Classical Heisenberg spins on the two-leg ladder, with J₁, J₁′, J₃ and J₄

The infinite two-leg ladder consists of the integer points (x, y) with y = 0 or 1, with metric R² = x² + y². Each site has a classical unit vector S in three dimensions, and H = Σ J Sᵢ·Sⱼ, counting each pair once, with couplings labelled by symmetry class.

class | R² | example | pairs per site
1 | 1 | (0,0) to (1,0) | 1
1′ | 1 | (0,0) to (0,1) | 1/2
3 | 4 | (0,0) to (2,0) | 1
4 | 5 | (0,0) to (2,1) | 1

Bound the ground-state energy per site, E₀, for (J₁, J₁′, J₃, J₄) = (−10, −11, −2, 1), (5, 4, 3, −1), (6, 4, 1, −2) and (5, −4, 1, −1).

Decimal bounds are rounded outwards (lower ones down, upper ones up). The field that saturates the spins is rounded up, and gaps come from the printed bounds.

The Luttinger–Tisza method relaxes |S| = 1 on every site to ⟨|S|²⟩ = 1 on average. The energy is then a quadratic form in Fourier modes, so E₀ ≥ min λ(k), where λ is the lowest eigenvalue of Λ = ½ Σ J e^(ik·r), summed over the separations r from one sublattice to another. Here k·r = ux, and the sublattices are those of (0,0) and (0,1). The nonzero upper entries are
Λ₁₁ = Λ₂₂ = J₁ cos u + J₃ cos 2u
Λ₁₂ = (1/2)J₁′ + J₄ cos 2u

Symmetric points of the zone, with some exact eigenvalues, are:
k₁ = 0°: (2J₁ − J₁′ + 2J₃ − 2J₄)/2, (2J₁ + J₁′ + 2J₃ + 2J₄)/2
k₂ = 180°: (2J₃ − 2J₁ − J₁′ − 2J₄)/2, (J₁′ + 2J₃ + 2J₄ − 2J₁)/2

For (−10, −11, −2, 1), in terms of each class's mean C = ⟨Sᵢ·Sⱼ⟩, the energy per site is E = −10C₁ − (11/2)C₁′ − 2C₃ + C₄ ≥ −37/2. A squared sum of the spins a, b, c, … of a cluster is never negative, and averaging it over the cluster's symmetry images constrains these means. Brackets give the classes of its pairs. Elaborate squares can do better than simple ones, but are listed only where they match the best bound from λ.
On the right triangle a (0,0), b (2,0), c (0,1) [ac in class 1′; ab in 3; bc in 4], ⟨|2a − b − c|²⟩ = 6 − 4C₁′ − 4C₃ + 2C₄, so L₁ = 3 − 2C₁′ − 2C₃ + C₄ ≥ 0. So E + 33/2 = L₁ + 10(1 − C₁) + (7/2)(1 − C₁′) ≥ 0.
In floating point, λ = −33/2, 7/2 at the symmetric points. The least found is −33/2, at k₁.
Collinear spins at azimuth k·r + φ on the site at r (one φ for each sublattice), with k = 0°, φ = (0°, 0°), all at polar angle 90° (as whenever none is given), have C = (1, 1, 1, 1) and E = −33/2. So E₀ = −33/2. Relative to the size of the upper bound, the gaps were 12% (bonds) and 0 (squares).

For (5, 4, 3, −1), E = 5C₁ + 2C₁′ + 3C₃ − C₄ ≥ −11.
On the straight row a (0,0), b (1,0), c (2,0) [ab, bc in 1; ac in 3], L₂ = ⟨|a + b + c|²⟩ = 3 + 4C₁ + 2C₃ ≥ 0. So E + 29/4 = (5/4)L₂ + 2(1 + C₁′) + (1/2)(1 + C₃) + (1 − C₄) ≥ 0.
Here λ = 7, −3 at the symmetric points. The least found is −6.7813, at k = 108.2°. A grid of N steps along each reciprocal period misses at most B(2π/N)²/8, where B sums bounds on Λ's second derivatives in those phases. With B = 21, the grids N = 8, 64, 8192 (refined only where needed, in interval arithmetic) have the least λ = −6, −6.7773, −6.7812, and so prove E₀ ≥ −7.62, −6.803, −6.7813.
Coplanar spins with k = 108.2°, φ = (0°, 180°) have C = (−0.31233, −1, −0.80489, 0.80489) and E ≤ −6.7812. So −6.7813 ≤ E₀ ≤ −6.7812. The gaps were 62% (bonds), 6.9% (squares) and 0.0015% (Luttinger–Tisza, all from the grid and rounding). The lower bound used only ⟨|S|²⟩ = 1, so it holds for every mode. The uniform mode has eigenvalue 9, so at magnetization M, E ≥ −6.7813 + 15.7813M², and a field h ≥ 31.57, which adds −hM, saturates the spins.

For (6, 4, 1, −2), E = 6C₁ + 2C₁′ + C₃ − 2C₄ ≥ −11.
On the rectangle a (0,0), b (2,0), c (0,1), d (2,1) [ac, bd in 1′; ab, cd in 3; ad, bc in 4], ⟨|a − b + c − d|²⟩ = 4 + 4C₁′ − 4C₃ − 4C₄, so L₃ = 1 + C₁′ − C₃ − C₄ ≥ 0. So E + 13/2 = (3/2)L₂ + 2L₃ ≥ 0.
Here λ = 7, −5 at the symmetric points. The least found is −13/2, at k = 120°.
Coplanar spins with k = 120°, φ = (0°, 180°) have C = (−1/2, −1, −1/2, 1/2) and E = −13/2. So E₀ = −13/2. The gaps were 69% (bonds) and 0 (squares).

For (5, −4, 1, −1), E = 5C₁ − 2C₁′ + C₃ − C₄ ≥ −9.
On the sites of L₂, ⟨|a + 2b + c|²⟩ = 6 + 8C₁ + 2C₃, so L₄ = 3 + 4C₁ + C₃ ≥ 0. So E + 7 = L₄ + (1 + C₁) + 2(1 − C₁′) + (1 − C₄) ≥ 0.
Here λ = 3, −7 at the symmetric points. The least found is −7, at k₂.
Collinear spins with k = 180°, φ = (0°, 0°) have C = (−1, 1, 1, 1) and E = −7. So E₀ = −7. The gaps were 29% (bonds) and 0 (squares).